Kerr modes with hopping on an infinite three-leg ladder

The a are boson annihilation operators, with no limit on the numbers n = a†a. H is the sum of h over all shifts of the site numbers by multiples of 3. Enclose the ground-state energy per cell, e₀, for
  (a) h = 6a₂†a₂ + a₁†²a₁² + a₂†²a₂² + a₃†²a₃² − (3a₂†a₁ + a₄†a₁ + 8a₁² + 3a₃†a₂ + 6a₅†a₂ + 2a₂² + a₆†a₃ + 8a₃² + h.c.)
  (b) h = −4a₁†a₁ + 4a₂†a₂ − 4a₃†a₃ + a₁†²a₁² + 3a₂†²a₂² + a₃†²a₃² − (6a₂†a₁ + 3a₄†a₁ + 6a₃†a₂ + 3a₅†a₂ + 3a₆†a₃ + h.c.)
  (c) h = −8a₁†a₁ + 6a₂†a₂ − 8a₃†a₃ + a₁†²a₁² + a₂†²a₂² + a₃†²a₃² − (3a₂†a₁ + a₄†a₁ + 3a₃†a₂ + a₅†a₂ + 12a₂² + a₆†a₃ + h.c.)
  (d) h = −8a₁†a₁ − 8a₂†a₂ − 8a₃†a₃ + a₁†²a₁² + a₂†²a₂² + a₃†²a₃² − (2a₂†a₁ + a₄†a₁ + 4a₁² + 2a₃†a₂ + 4a₅†a₂ + 4a₂² + a₆†a₃ + 4a₃² + h.c.)

Bounds are rounded outwards (lower ones down, upper ones up). Percentages come from the rounded numbers as printed.

(a) With |A|² = A†A, put each term that changes the n's into a square:
  3|a₁ − a₂|² = 3a₁†a₁ + 3a₂†a₂ − (3a₂†a₁ + h.c.)
  |a₁ − a₄|² = a₁†a₁ + a₄†a₄ − (a₄†a₁ + h.c.)
  3|a₂ − a₃|² = 3a₂†a₂ + 3a₃†a₃ − (3a₃†a₂ + h.c.)
  6|a₂ − a₅|² = 6a₂†a₂ + 6a₅†a₅ − (6a₅†a₂ + h.c.)
  |a₃ − a₆|² = a₃†a₃ + a₆†a₆ − (a₆†a₃ + h.c.)
  (8/11)|−11 + a₁²|² = 88 + (8/11)a₁†²a₁² − (8a₁² + h.c.)
  (1/4)|−8 + a₂²|² = 16 + (1/4)a₂†²a₂² − (2a₂² + h.c.)
  (8/11)|−11 + a₃²|² = 88 + (8/11)a₃†²a₃² − (8a₃² + h.c.)
Since a†²a² = n(n − 1), what is left, up to shifts, is −192 and a function of each whole number n:
  (3/11)n₁(n₁ − 1) − 5n₁ ≥ −280/11, at n₁ = 10
  (3/4)n₂(n₂ − 1) − 12n₂ ≥ −54, at n₂ = 8
  (3/11)n₃(n₃ − 1) − 5n₃ ≥ −280/11, at n₃ = 10
The squares are nonnegative, so adding all this gives e₀ ≥ −3266/11 ≥ −296.9091.

For an upper bound, take coherent states with α = (3.2, 2.8, 3.2) in every cell, which replace each a and a† by its α. Then ⟨h⟩ = 6·7.84 + 104.8576 + 61.4656 + 104.8576 − 6·8.96 − 2·10.24 − 16·10.24 − 6·8.96 − 12·7.84 − 4·7.84 − 2·10.24 − 16·10.24 = −283.3792.

Hence −296.9091 ≤ e₀ ≤ −283.3792, a gap of 4.8% of the trial energy's depth below the vacuum (at 0).

(b) Take
  |2a₁ − 3a₂|² = 4a₁†a₁ + 9a₂†a₂ − (6a₂†a₁ + h.c.)
  3|a₁ − a₄|² = 3a₁†a₁ + 3a₄†a₄ − (3a₄†a₁ + h.c.)
  |3a₂ − 2a₃|² = 9a₂†a₂ + 4a₃†a₃ − (6a₃†a₂ + h.c.)
  3|a₂ − a₅|² = 3a₂†a₂ + 3a₅†a₅ − (3a₅†a₂ + h.c.)
  3|a₃ − a₆|² = 3a₃†a₃ + 3a₆†a₆ − (3a₆†a₃ + h.c.)
What is left, up to shifts, is
  n₁(n₁ − 1) − 14n₁ ≥ −56, at n₁ = 7
  3n₂(n₂ − 1) − 20n₂ ≥ −44, at n₂ = 4
  n₃(n₃ − 1) − 14n₃ ≥ −56, at n₃ = 7
So e₀ ≥ −156.

For an upper bound, take coherent states with α = (2.6, 1.8, 2.6) in every cell. Then ⟨h⟩ = −4·6.76 + 4·3.24 − 4·6.76 + 45.6976 + 3·10.4976 + 45.6976 − 12·4.68 − 6·6.76 − 12·4.68 − 6·3.24 − 6·6.76 = −131.112.

Hence −156 ≤ e₀ ≤ −131.112, a gap of 19% of the trial energy's depth below the vacuum (at 0).

(c) Take
  (3/2)|2a₁ − a₂|² = 6a₁†a₁ + (3/2)a₂†a₂ − (3a₂†a₁ + h.c.)
  |a₁ − a₄|² = a₁†a₁ + a₄†a₄ − (a₄†a₁ + h.c.)
  (3/20)|4a₂ − 5a₃|² = (12/5)a₂†a₂ + (15/4)a₃†a₃ − (3a₃†a₂ + h.c.)
  |a₂ − a₅|² = a₂†a₂ + a₅†a₅ − (a₅†a₂ + h.c.)
  |a₃ − a₆|² = a₃†a₃ + a₆†a₆ − (a₆†a₃ + h.c.)
  |−12 + a₂²|² = 144 + a₂†²a₂² − (12a₂² + h.c.)
What is left, up to shifts, is −144 and
  n₁(n₁ − 1) − 16n₁ ≥ −72, at n₁ = 8
  (1/10)n₂ ≥ 0, at n₂ = 0
  n₃(n₃ − 1) − (55/4)n₃ ≥ −217/4, at n₃ = 7
So e₀ ≥ −1081/4 = −270.25.

For an upper bound, take coherent states with α = (2.5, 3.5, 2.5) in every cell. Then ⟨h⟩ = −8·6.25 + 6·12.25 − 8·6.25 + 39.0625 + 150.0625 + 39.0625 − 6·8.75 − 2·6.25 − 6·8.75 − 2·12.25 − 24·12.25 − 2·6.25 = −246.8125.

Hence −270.25 ≤ e₀ ≤ −246.8125, a gap of 9.5% of the trial energy's depth below the vacuum (at 0).

(d) Take
  2|a₁ − a₂|² = 2a₁†a₁ + 2a₂†a₂ − (2a₂†a₁ + h.c.)
  |a₁ − a₄|² = a₁†a₁ + a₄†a₄ − (a₄†a₁ + h.c.)
  2|a₂ − a₃|² = 2a₂†a₂ + 2a₃†a₃ − (2a₃†a₂ + h.c.)
  4|a₂ − a₅|² = 4a₂†a₂ + 4a₅†a₅ − (4a₅†a₂ + h.c.)
  |a₃ − a₆|² = a₃†a₃ + a₆†a₆ − (a₆†a₃ + h.c.)
  (2/5)|−10 + a₁²|² = 40 + (2/5)a₁†²a₁² − (4a₁² + h.c.)
  (1/3)|−12 + a₂²|² = 48 + (1/3)a₂†²a₂² − (4a₂² + h.c.)
  (2/5)|−10 + a₃²|² = 40 + (2/5)a₃†²a₃² − (4a₃² + h.c.)
What is left, up to shifts, is −128 and
  (3/5)n₁(n₁ − 1) − 12n₁ ≥ −66, at n₁ = 10
  (2/3)n₂(n₂ − 1) − 20n₂ ≥ −160, at n₂ = 15
  (3/5)n₃(n₃ − 1) − 12n₃ ≥ −66, at n₃ = 10
So e₀ ≥ −420.

For an upper bound, take coherent states with α = (3, 3.5, 3) in every cell. Then ⟨h⟩ = −8·9 − 8·12.25 − 8·9 + 81 + 150.0625 + 81 − 4·10.5 − 2·9 − 8·9 − 4·10.5 − 8·12.25 − 8·12.25 − 2·9 − 8·9 = −389.9375.

Hence −420 ≤ e₀ ≤ −389.9375, a gap of 7.7% of the trial energy's depth below the vacuum (at 0).